A ladder of bounds on the lowest ¹Σ⁺, ³Σ⁺ and ³Π levels of BHe⁵⁺ at R = 2.5 bohr

Two electrons move in the continuum around fixed nuclei: B and He are a distance R apart, where R = 2.5. In atomic units Ĥ = h₁ + h₂ + 1/r₁₂, with h = −∇²/2 − 5/r_B − 2/r_He. Energies omit the nuclear repulsion, 10/2.5 = 4. The point group is C∞v, of whose rotations about the z axis only multiples of 45° are used to sort the states. In each of the sectors ¹Σ⁺ (totally symmetric), ³Σ⁺ and ³Π (transforming like x), the levels are E₀ ≤ E₁ ≤ …, with each multiplet counted once. Enclose E₀.

Bounds are rounded outwards (lower ones and ρ down, upper ones up). Percentage gaps come from the printed numbers.

The simplest bound unites the centres. With the hydrogen-like g_A = −∇²/2 − 7/r_A, h = (5/7)g_B + (2/7)g_He, so dropping the repulsion and filling each g's shells gives at least −49 for singlets (1s²) and −30.625 for triplets (1s 2s). The states of h below −1.59 are counted by the eigenvalues above 1 of its Birman–Schwinger kernel. Expanding that in 1300 Sturmians, with a bound on the rest, shows that eigenvalue number 19 is at most 0.953, so there are only 18: 8×σ + 4×π + δ. Gaussian orbitals |i⟩ approximate those, and 3×π + 7×σ + δ more allow for correlation. Bounds on their residuals prove h ≥ Σ eᵢ|i⟩⟨i| − 1.59(1 − P), where P projects on all 33. These are the main ones used below, with their radius about the centre of charge, their mean inverse distance from each kind of centre (which shows where they sit) and their e:

orbital | √⟨r²⟩ | ⟨1/r_B⟩ | ⟨1/r_He⟩ | e
1σ | 0.792 | 5.00 | 0.40 | −13.308
2σ | 1.33 | 0.88 | 1.06 | −4.325
1π | 1.26 | 1.25 | 0.40 | −3.906
3σ | 1.65 | 0.80 | 1.53 | −3.782
4σ | 1.6 | 1.27 | 0.32 | −3.767
2π | 2.0 | 0.56 | 0.60 | −2.394
5σ | 2.4 | 0.54 | 0.43 | −2.131
3π | 2.6 | 0.59 | 0.29 | −1.950
4π | 2.6 | 0.46 | 0.54 | −1.667

¹Σ⁺ has 15·16/2 (σ⊗σ) + 7·8/2 (π⊗π) + 2·3/2 (δ⊗δ) = 151 configurations. ³Σ⁺ has 15·14/2 (σ⊗σ) + 7·6/2 (π⊗π) + 2·1/2 (δ⊗δ) = 127 configurations. ³Π has 15·7 (σ⊗π) + 7·2 (π⊗δ) = 119 configurations. Without repulsion a configuration has its bare energy, the sum of its e. A state with an electron outside P is only known to lie above −13.308 − 1.59 = −14.898, a ceiling on every bound from these orbitals. Bazley's projection restores part of the repulsion: by Cauchy–Schwarz, 1/r₁₂ is at least the operator that is (Q r₁₂ Q)⁻¹ on a set Q of configurations and 0 elsewhere, so that replacement lowers every level.

Alone in Q, a configuration is lifted by 1/⟨r₁₂⟩, which is less than its true ⟨1/r₁₂⟩, while the others stay at their bare energies. The lowest few are:

sector | configuration | bare | ⟨r₁₂⟩ | bare + 1/⟨r₁₂⟩ | ⟨1/r₁₂⟩
¹Σ⁺ | (1σ)² | −13.308 − 13.308 = −26.616 | 0.4373 | −24.33 | 3.13
¹Σ⁺ | 1σ 2σ | −13.308 − 4.325 = −17.633 | 1.632 | −17.02 | 0.879
¹Σ⁺ | 1σ 3σ | −13.308 − 3.782 = −17.090 | 1.976 | −16.58 | 0.789
¹Σ⁺ | 1σ 4σ | −13.308 − 3.767 = −17.075 | 1.120 | −16.18 | 1.24
³Σ⁺ | 1σ 2σ | −13.308 − 4.325 = −17.633 | 1.653 | −17.03 | 0.780
³Σ⁺ | 1σ 3σ | −13.308 − 3.782 = −17.090 | 1.995 | −16.59 | 0.691
³Σ⁺ | 1σ 4σ | −13.308 − 3.767 = −17.075 | 1.155 | −16.21 | 1.04
³Σ⁺ | 1σ 5σ | −13.308 − 2.131 = −15.439 | 2.380 | −15.02 | 0.514
³Π | 1σ 1π | −13.308 − 3.906 = −17.214 | 1.072 | −16.28 | 1.13
³Π | 1σ 2π | −13.308 − 2.394 = −15.702 | 2.213 | −15.25 | 0.544
³Π | 1σ 3π | −13.308 − 1.950 = −15.258 | 2.263 | −14.82 | 0.561
³Π | 1σ 4π | −13.308 − 1.667 = −14.975 | 2.752 | −14.61 | 0.454

With Q made of all configurations of the lowest orbitals (6.3 s in all), each sector's first two levels are bounded as follows:

orbitals | size of Q in ¹Σ⁺ | E₀ ≥ | E₁ ≥ | size of Q in ³Σ⁺ | E₀ ≥ | E₁ ≥ | size of Q in ³Π | E₀ ≥ | E₁ ≥
1 | 1 | −24.330 | −17.633 | 0 | −17.633 | −17.090 | 0 | −17.214 | −15.702
2 | 3 | −24.318 | −17.090 | 1 | −17.090 | −17.075 | 0 | −17.214 | −15.702
4 | 4 | −24.313 | −17.090 | 1 | −17.090 | −17.075 | 2 | −16.281 | −15.702
5 | 7 | −24.293 | −17.075 | 3 | −17.075 | −17.037 | 3 | −16.279 | −15.702
8 | 13 | −24.257 | −17.026 | 7 | −17.036 | −16.421 | 8 | −16.266 | −15.258
12 | 25 | −24.247 | −17.021 | 16 | −17.031 | −16.394 | 14 | −16.264 | −15.258
18 | 47 | −24.234 | −17.020 | 34 | −17.030 | −16.386 | 36 | −16.242 | −15.224
25 | 84 | −24.157 | −17.014 | 66 | −17.024 | −16.354 | 65 | −16.201 | −15.210
33 | 151 | −23.837 | −17.006 | 127 | −17.020 | −16.327 | 119 | −16.167 | −15.198

For a normalized ψ of K symmetrized correlated Gaussians, λ = ⟨Ĥ⟩ is an upper bound and r = (Ĥ − λ)ψ is the residual. If λ < ρ ≤ E₁, then (Ĥ − E₀)(Ĥ − ρ) ≥ 0, which gives Temple's E₀ ≥ λ − ‖r‖²/(ρ − λ). Even with half its kinetic energy, h is certified to stay above −29. So with T the electrons' kinetic energy and any s > 0, Ĥ + c ≥ (T + s)/2 for c = 58 + s/2. Dividing the product by Ĥ + c discounts the residual's short wavelengths, and gives the weighted bound E₀ ≥ λ − μ(ρ + c)/(ρ − λ) for a certified μ ≥ 2⟨r|(T + s)⁻¹|r⟩. Both norms are rounded up far enough to cover the rounding of λ.

¹Σ⁺ has ρ = −17.006, s = 20 and c = 68:

K | λ | ‖r‖² | μ | Temple's bound | weighted bound | seconds
1 | −21.411 | 339 | 3.72 | −98.4 | −64.476 | 0.02
2 | −23.106 | 299 | 1.10 | −72.2 | −32.302 | 0.03
4 | −23.499 | 207 | 0.292 | −55.4 | −25.793 | 0.05
8 | −23.619 | 97.7 | 0.0328 | −38.4 | −23.872 | 0.1
16 | −23.6311 | 32.1 | 0.00228 | −28.48 | −23.6487 | 0.2
32 | −23.63196 | 11.1 | 0.000138 | −25.31 | −23.63303 | 0.6
64 | −23.6320155 | 3.84 | 4.62×10⁻⁶ | −24.212 | −23.6320511 | 1.6

In the last row ρ − λ = 6.6260155, so the weighted bound subtracts 4.62×10⁻⁶·50.994/6.6260155 ≤ 0.0000356.

³Σ⁺ has ρ = −16.327, s = 20 and c = 68:

K | λ | ‖r‖² | μ | Temple's bound | weighted bound | seconds
4 | −16.769 | 131 | 0.291 | −313.2 | −50.790 | 0.05
8 | −16.934 | 79.8 | 0.0915 | −148.5 | −24.724 | 0.1
16 | −16.990 | 49.5 | 0.0336 | −91.7 | −19.609 | 0.2
32 | −17.007 | 23.8 | 0.00412 | −52.1 | −17.321 | 0.6
64 | −17.0091 | 9.46 | 0.000323 | −30.9 | −17.0336 | 1.6
128 | −17.00925 | 4.09 | 2.75×10⁻⁵ | −23.01 | −17.01134 | 4.7
256 | −17.009268 | 2.34 | 5.19×10⁻⁶ | −20.44 | −17.009662 | 19

In the last row ρ − λ = 0.682268, so the weighted bound subtracts 5.19×10⁻⁶·51.673/0.682268 ≤ 0.000394.

³Π has ρ = −15.198, s = 20 and c = 68 (its Gaussians also reach ³Φ, which Bazley's bound puts above −14.898):

K | λ | ‖r‖² | μ | Temple's bound | weighted bound | seconds
2 | −15.617 | 177 | 0.795 | −438.1 | −115.803 | 0.05
4 | −16.009 | 128 | 0.232 | −173.9 | −31.114 | 0.1
8 | −16.128 | 72.7 | 0.0408 | −94.4 | −18.445 | 0.2
16 | −16.147 | 32.2 | 0.00669 | −50.1 | −16.520 | 0.4
32 | −16.1504 | 11.1 | 0.000567 | −27.9 | −16.1819 | 0.9
64 | −16.15066 | 4.38 | 0.000113 | −20.75 | −16.15693 | 2.4
128 | −16.15070 | 3.76 | 3.81×10⁻⁵ | −20.10 | −16.15282 | 7.2

In the last row ρ − λ = 0.95270, so the weighted bound subtracts 3.81×10⁻⁵·52.802/0.95270 ≤ 0.00212.

Here are the lower bounds together. In brackets is each one's gap to the best upper bound, relative to the ionization energy (the ion's ground energy, from a separate trial function, less this level's upper bound: −13.300 + 23.632 = 10.332 for ¹Σ⁺, −13.300 + 17.009 = 3.709 for ³Σ⁺, −13.300 + 16.150 = 2.850 for ³Π).

method | ¹Σ⁺ | ³Σ⁺ | ³Π
united centres | −49 (246%) | −30.625 (367%) | −30.625 (508%)
bare | −26.616 (29%) | −17.633 (17%) | −17.214 (37%)
Bazley, one configuration | −24.330 (6.8%) | −17.090 (2.2%) | −16.282 (4.6%)
Bazley, 33 orbitals | −23.837 (2.0%) | −17.020 (0.29%) | −16.167 (0.57%)
Temple | −24.212 (5.6%) | −20.44 (92%) | −20.10 (139%)
weighted | −23.6320511 (0.00034%) | −17.009662 (0.011%) | −16.15282 (0.074%)
E₀ ∈ | [−23.6320511, −23.6320155] | [−17.009662, −17.009268] | [−16.15282, −16.15070]

³Σ⁺ − ¹Σ⁺ is in [6.6223535, 6.6227831], and the first row whose bound on ³Σ⁺ proves that order is "bare". ³Π − ¹Σ⁺ is in [7.4791955, 7.4813511], and the first row whose bound on ³Π proves that order is "bare". Adding 4 for the centres puts ¹Σ⁺ above −19.633, at least 2.339 above separated ground-state B³⁺ + He²⁺ (at most −(5 − 5/16)² ≤ −21.972, by a screened 1s² trial function). Adding 4 for the centres puts ³Σ⁺ above −13.010, at least 1.490 above separated ground-state B⁴⁺ + He⁺ (−25/2 − 2 = −14.5). The lowest triplet is ³Σ⁺, as the same methods give ³Π ≥ −16.15282 and at least −14.898 in every other sector. The last trial functions have these means, which are not bounds (Σ runs over the electrons, and equivalent centres are averaged):

state | kinetic energy | r₁₂ | 1/r₁₂ | Σ1/r_B | Σ1/r_He
¹Σ⁺ | 22.028 | 0.483 | 2.814 | 9.374 | 0.801
³Σ⁺ | 14.327 | 2.26 | 0.506 | 5.525 | 2.108
³Π | 14.610 | 1.26 | 0.973 | 6.026 | 0.802